Moment hierarchy for the spin-1/2 anisotropic XY model on the trillium lattice, η = 0.5

Spins 1/2 with Pauli matrices X, Y, Z sit on the infinite trillium lattice (a chiral cubic net with three triangles at each site). Its 3D cell has four sites (A1 to A4), and A2(0,0,−1) is A2 shifted by (0,0,−1) cells. Each cell's twelve bonds are equivalent, with J = 1: A1–A2, A1–A2(0,0,−1), A1–A3, A1–A3(0,1,0), A1–A4, A1–A4(1,0,0), A2–A3, A2–A3(1,0,0), A2–A4(1,0,1), A2–A4(1,−1,1), A3–A4(0,−1,0), A3–A4(0,−1,1).
H = Σ J (XᵢXⱼ + η YᵢYⱼ) counts each bond once, with η = 0.5. Bound the ground-state energy per site, e.

Bounds and proved ranges are rounded outwards (lower ends down, upper ends up), and a tiny safety margin can shift even round values. Gaps and percentages come from the printed numbers.

Let x be the mean of ⟨XX⟩ over the bonds and y that of ⟨YY⟩ over the bonds. Then e = 3x + 1.5 y. Squares give a first bound. Products are symmetrized, so that anticommuting strings cancel, and a string outside H is bounded by ±1.
Call A1 site 0 and A2, A3, A4, A2(0,0,−1), A3(0,1,0), A4(1,0,0) sites 1 to 6, with T₁ = X₀X₁+X₀X₂+X₀X₃+X₀X₄+X₀X₅+X₀X₆ and T₂ = Y₀Y₁+Y₀Y₂+Y₀Y₃+Y₀Y₄+Y₀Y₅+Y₀Y₆. For V = 6.23 + T₁ + 0.52 T₂,
  0 ≤ V² = 38.8129 + 12.46 T₁ + 6.4792 T₂ + T₁² + 1.04 T₁T₂ + 0.2704 T₂².
On average T₁ = 6x, T₂ = 6y, T₁² ≤ 30 + 6x, T₁T₂ ≤ 6 and T₂² ≤ 30 + 6y, so 80.76 x + 40.4976 y ≥ −83.1649.
Multiplying by 0.03704 gives e ≥ −3.08043 + R, with the remainder R = 0.00865 x − 0.00004 y (rounded away from zero). Since x ≥ −1 and y ≤ 1, R ≥ −0.00869. So e ≥ −3.0892.

Any state bounds e from above. These repeat a unit along the given cell vectors, perhaps with commuting or disjoint gates on top, so that interval arithmetic can evaluate them on the infinite lattice.
optimized unit | repeated by | e ≤
twelve unentangled spins | (1,0,0) (0,1,0) (0,0,3) | −1.1666
twelve spins with 36 commuting gates exp(−iθSᶻSᶻ), one a bond, in local axes | (1,0,0) (0,1,0) (0,0,3) | −1.2158
one 12-site cluster | (1,0,0) (0,1,0) (0,0,3) | −1.1909
one 12-site cluster joined by three 4-site gates | (1,0,0) (0,1,0) (0,0,3) | −1.2173

The matrix ⟨P†Q⟩ over any list of operators is positive semidefinite in every state. A ground state averaged over symmetries keeps its energy, so entries can be equated under translations and 24 point operations, and many vanish or coincide by spin symmetries and time reversal. Optimizing over the remaining entries, or moments, is a semidefinite program, whose dual certificate is verified in interval arithmetic. The list is centred on A1, with 1 included, and reach is the sum of an operator's sites' distances from the centre, in bonds. For example, with A1, A2, A3, A4 as sites 0 to 3, the matrix's real part includes
P \ Q | X₀ | X₁ | X₂ | iZ₀Y₂ | iZ₀Y₃
X₀ | 1 | x | x | y | y
X₁ | x | 1 | x | 0 | 0
X₂ | x | x | 1 | −⟨Z₀Z₂⟩ | 0
iZ₀Y₂ | y | 0 | −⟨Z₀Z₂⟩ | 1 | ⟨Y₂Y₃⟩
iZ₀Y₃ | y | 0 | 0 | ⟨Y₂Y₃⟩ | 1

rung | operators added (how many) | moments | e ≥ | relative gap to −1.2173 | uncertified x, y | seconds
1 | X, Y, Z to reach 1 (21); H's own bond strings to reach 1 (12) | 12 | −1.8053 | 48% | −0.44, −0.31 | <0.1
2 | X, Y, Z to reach 2 (93); H's own bond strings to reach 2 (18) | 71 | −1.5001 | 23% | −0.33, −0.33 | <0.1
3 | other Pauli strings on bonds to reach 2 (63) | 117 | −1.4521 | 19% | −0.33, −0.31 | <0.1
4 | products of spins two steps apart to reach 2 (324) | 1185 | −1.4317 | 18% | −0.33, −0.30 | 0.9
5 | three-spin products to reach 2 (405) | 1185 | −1.3931 | 14% | −0.32, −0.28 | 0.9
6 | H's own bond strings to reach 3 (66); other Pauli strings on bonds to reach 4 (420); three-spin products to reach 3 (1053) | 4788 | −1.3520 | 11% | −0.32, −0.26 | 50
Three-spin products live on connected triples.

Starting from rung 5's −1.3931, each group of operators is either dropped or extended by one shell, and the extensions' gains were used to choose rung 6:
operators | e ≥ if dropped | next reach (how many) | moments | e ≥ if extended
X, Y, Z | −1.3931 | not run | – | –
H's own bond strings | −1.3931 | 3 (66) | 1680 | −1.3924
other Pauli strings on bonds | −1.3945 | 3 (231) | 2483 | −1.3674
products of spins two steps apart | −1.3949 | not run | – | –
three-spin products | −1.4317 | 3 (1053) | 3048 | −1.3530
Dropping three-spin products costs most, 0.0386 or 22% of that rung's gap. Of the extensions that were run, that of three-spin products gains most, 0.0401 or 23% of that rung's gap. Adding other Pauli strings on bonds gained 0.048 at first, but only 0.0014 of that is lost by dropping them now.

Rung 6 raises the −3.0892 worked out above to −1.3520, with a separate certificate that isn't printed. So −1.3520 ≤ e ≤ −1.2173, which is 0.0507 to 0.1854 below the unentangled state's −1.1666. Diagonalizing 16 sites with periods (1,0,1) (1,0,−1) (0,2,0) gives an uncertified −1.2725. Minimizing and maximizing a mean under rung 5 and e ≤ −1.2173 bounds it too.
symmetry-averaged mean | rung 6, uncertified | best trial state | proved range
x | −0.319 | −0.303 | −0.334 to −0.239
y | −0.264 | −0.206 | −0.334 to −0.144
XX on A1–A2(−1,0,0) (2 steps) | 0.030 | not run | −0.280 to 0.296
XX on A1–A1(1,0,0) (2 steps) | 0.197 | not run | −0.418 to 0.883
XX on A1–A2(1,0,0) (3 steps) | −0.247 | not run | −0.642 to 0.348
XX on A1–A1(1,1,0) (3 steps) | 0.138 | not run | −0.648 to 0.959
XX on A1–A2(−1,0,1) (4 steps) | 0.165 | not run | not run

At other values of η, rung 5 and a state with commuting gates, its repeating unit and angles chosen afresh for each row, give these bounds, beside the rung's uncertified means:
η | e ≥ | e ≤ | relative gap | x | y | XX on A1–A2(−1,0,0)
−0.1 | −1.1004 | −1.0180 | 8.1% | −0.33 | 0.38 | 0.08
0.1 | −1.0716 | −1.0117 | 5.9% | −0.33 | −0.25 | 0.13
0.3 | −1.2266 | −1.0985 | 12% | −0.33 | −0.27 | 0.09
0.7 | −1.5674 | −1.3528 | 16% | −0.32 | −0.30 | 0.08
0.9 | −1.7473 | −1.5023 | 16% | −0.31 | −0.30 | 0.08
1.3 | −2.1179 | −1.8245 | 16% | −0.30 | −0.31 | 0.07